Ground-state bootstrap of an anharmonic well in a magnetic field

A spinless particle of unit mass and charge moves in ℝ², with ħ = 1, in a uniform field B = 2 across the plane. H = ½(p − A)² + V, with A = ½B(−y, x) and
  V = −0.5x² + x⁴ + 0.25y⁴ + x²y − 0.25x²y².
Bound the ground energy E₀ on both sides.

Bounds, including those on V and trial energies, are rounded outwards (lower ones down, upper ones up). Widths, growth factors and percentages come from the printed numbers, and keep two significant digits.

Expanded,
  H = 0.5p_x² + 0.5p_y² − xp_y + yp_x + x⁴ − 0.25x²y² + 0.25y⁴ + x²y + 0.5y².
Means are averaged over the symmetry x → −x with complex conjugation. The equations of motion are
  i[H, x] = p_x + y
  i[H, y] = p_y − x
  i[H, p_x] = p_y − 4x³ + 0.5xy² − 2xy
  i[H, p_y] = −p_x + 0.5x²y − y³ − x² − y
and stationarity gives
  O = x: ⟨p_x⟩ + ⟨y⟩ = 0
  O = p_y: −⟨p_x⟩ + 0.5⟨x²y⟩ − ⟨y³⟩ − ⟨x²⟩ − ⟨y⟩ = 0
  O = xy: ⟨xp_y⟩ + ⟨yp_x⟩ − ⟨x²⟩ + ⟨y²⟩ = 0
  O = xp_x: ⟨p_x²⟩ + ⟨xp_y⟩ + ⟨yp_x⟩ − 4⟨x⁴⟩ + 0.5⟨x²y²⟩ − 2⟨x²y⟩ = 0
  O = yp_y: ⟨p_y²⟩ − ⟨xp_y⟩ − ⟨yp_x⟩ + 0.5⟨x²y²⟩ − ⟨y⁴⟩ − ⟨x²y⟩ − ⟨y²⟩ = 0
No operator lowers the ground energy, so ⟨O†[H, O]⟩ ≥ 0:
  O = x − iy: −⟨xp_y⟩ + ⟨yp_x⟩ + ⟨x²⟩ + ⟨y²⟩ + 1 ≥ 0
  O = p_x + ip_y: −⟨p_x²⟩ − ⟨p_y²⟩ + 4⟨x³p_y⟩ + 0.5⟨x²yp_x⟩ − 0.5⟨xy²p_y⟩ − ⟨y³p_x⟩ − ⟨x²p_x⟩ + 2⟨xyp_y⟩ − ⟨yp_x⟩ + 5.75⟨x²⟩ + 1.25⟨y²⟩ + ⟨y⟩ + 0.5 ≥ 0
  O = p_x − ip_y: ⟨p_x²⟩ + ⟨p_y²⟩ − 4⟨x³p_y⟩ − 0.5⟨x²yp_x⟩ + 0.5⟨xy²p_y⟩ + ⟨y³p_x⟩ + ⟨x²p_x⟩ − 2⟨xyp_y⟩ + ⟨yp_x⟩ + 5.75⟨x²⟩ + 1.25⟨y²⟩ + ⟨y⟩ + 0.5 ≥ 0
  O = p_x − ix: −⟨p_x²⟩ + ⟨xp_y⟩ − ⟨yp_x⟩ − 4⟨x⁴⟩ + 0.5⟨x²y²⟩ − 2⟨x²y⟩ + 6⟨x²⟩ − 0.25⟨y²⟩ + ⟨y⟩ + 0.5 ≥ 0
  O = p_y − iy: −⟨p_y²⟩ + ⟨xp_y⟩ − ⟨yp_x⟩ + 0.5⟨x²y²⟩ − ⟨y⁴⟩ − ⟨x²y⟩ − 0.25⟨x²⟩ + 0.5⟨y²⟩ + 1 ≥ 0
Products of x and p are Weyl-ordered.

The lowest Landau level and V ≥ −0.544, which a sum of squares proves, give E₀ ≥ 0.456. With mixed moments, H equals 0.79 + v†Gv, where the positive pivots of G's Gaussian elimination show that it is a sum of squares:
  v = (ip_y, p_x, y², x², y, ix, 1), G = [0.5, 0.381, −0.185, 0.344, 0.521, −0.5, 0.01; 0.381, 0.5, 0, 0, 0.5, −0.515, 0; −0.185, 0, 0.25, −0.125, 0, 0.095, −0.14; 0.344, 0, −0.125, 1, 0.5, −0.176, −0.295; 0.521, 0.5, 0, 0.5, 0.78, −0.587, −0.185; −0.5, −0.515, 0.095, −0.176, −0.587, 0.59, −0.005; 0.01, 0, −0.14, −0.295, −0.185, −0.005, 0.246], pivots ≈ 0.50, 0.21, 0.087, 0.068, 0.0069, 0.0043, 0.018
So E₀ ≥ 0.79.

By themselves, squares O†O with O above weight 2 add nothing, since their leading terms can't cancel. They count in the rows that impose both ⟨O†O⟩ ≥ 0 and ⟨O†[H, O]⟩ ≥ 0. The weights are 1 for x and y and 2 for each momentum. The table has the least and greatest ⟨H⟩ that the constraints allow, for all O up to a weight, from exactly checked semidefinite duals. The width between them is relative to E₀ − min V ≈ 1.72.

constraints | free moments | lower | upper | width | seconds
squares only | 16 | 0.81 | none | — | 0.02
both, weight 2 | 13 | 0.81 | 1.70 | 0.52 | 0.05
both, weight 3 | 27 | 1.1657 | 1.259 | 0.054 | 0.1
both, weight 4 | 43 | 1.173606 | 1.1766 | 0.0017 | 0.6
both, weight 5 | 70 | 1.17368726 | 1.173705 | 1.0×10⁻⁵ | 3
both, weight 6 | 99 | 1.17368793 | 1.17368801 | 4.7×10⁻⁸ | 13

A trial state with 46 oscillator states a mode gives E₀ ≤ 1.17368795. With constraints left out at weight 4, each bound's distance from the opposite end of the best interval, [1.17368793, 1.17368795], grows by the factor in brackets:

restriction | lower | upper
momenta appear in no product | 1.133 (×500) | 1.65 (×160)
no product of two momenta | 1.17282 (×11) | 1.184 (×3.5)
no O above weight 2 mixes variables | 1.1688 (×60) | 1.219 (×16)
⟨O†[H, O]⟩ ≥ 0 only to weight 3, stationarity kept | 1.1660 (×94) | 1.257 (×29)
⟨O†O⟩ only to weight 3 | 1.1700 (×45) | 1.208 (×12)

With ⟨H⟩ at most the trial state's energy, the constraints bound other means, beside uncertified values.

mean of | certified at weight 4 | an optimum with squares only
L = xp_y − yp_x | [0.2088, 0.2110] | 0.98
x² + y² | [0.8821, 0.8841] | 1.73
y | [−0.3862, −0.3844] | −0.80
x² − y² | [−0.1745, −0.1732] | −0.11
(x² + y²)² | [1.5301, 1.5357] | 3.64

The trial states (x + iy)ᵐ exp(−(x² + y²)/4v) have energies
  m = 0: 0.25/v + 0.5v + 3.5v² ≤ 1.298 at v = 0.31
  m = 1: 0.5/v − 1 + v + 10.5v² ≤ 1.888 at v = 0.27
At B = 0, weight 4 and a trial state put the ground energy in [0.80301, 0.80320], so the diamagnetic shift is in [0.370487, 0.370678]. Keeping the zero-field state adds B²⟨x² + y²⟩/8 ≈ 0.512, which is 38% above the shift's upper bound. In other fields, at weight 4:

B | E₀ | ⟨xp_y − yp_x⟩
1 | [0.9027, 0.9060] | [0.1013, 0.1066]
3 | [1.5552, 1.5585] | [0.335, 0.359]
4 | [1.9948, 1.9987] | [0.524, 0.576]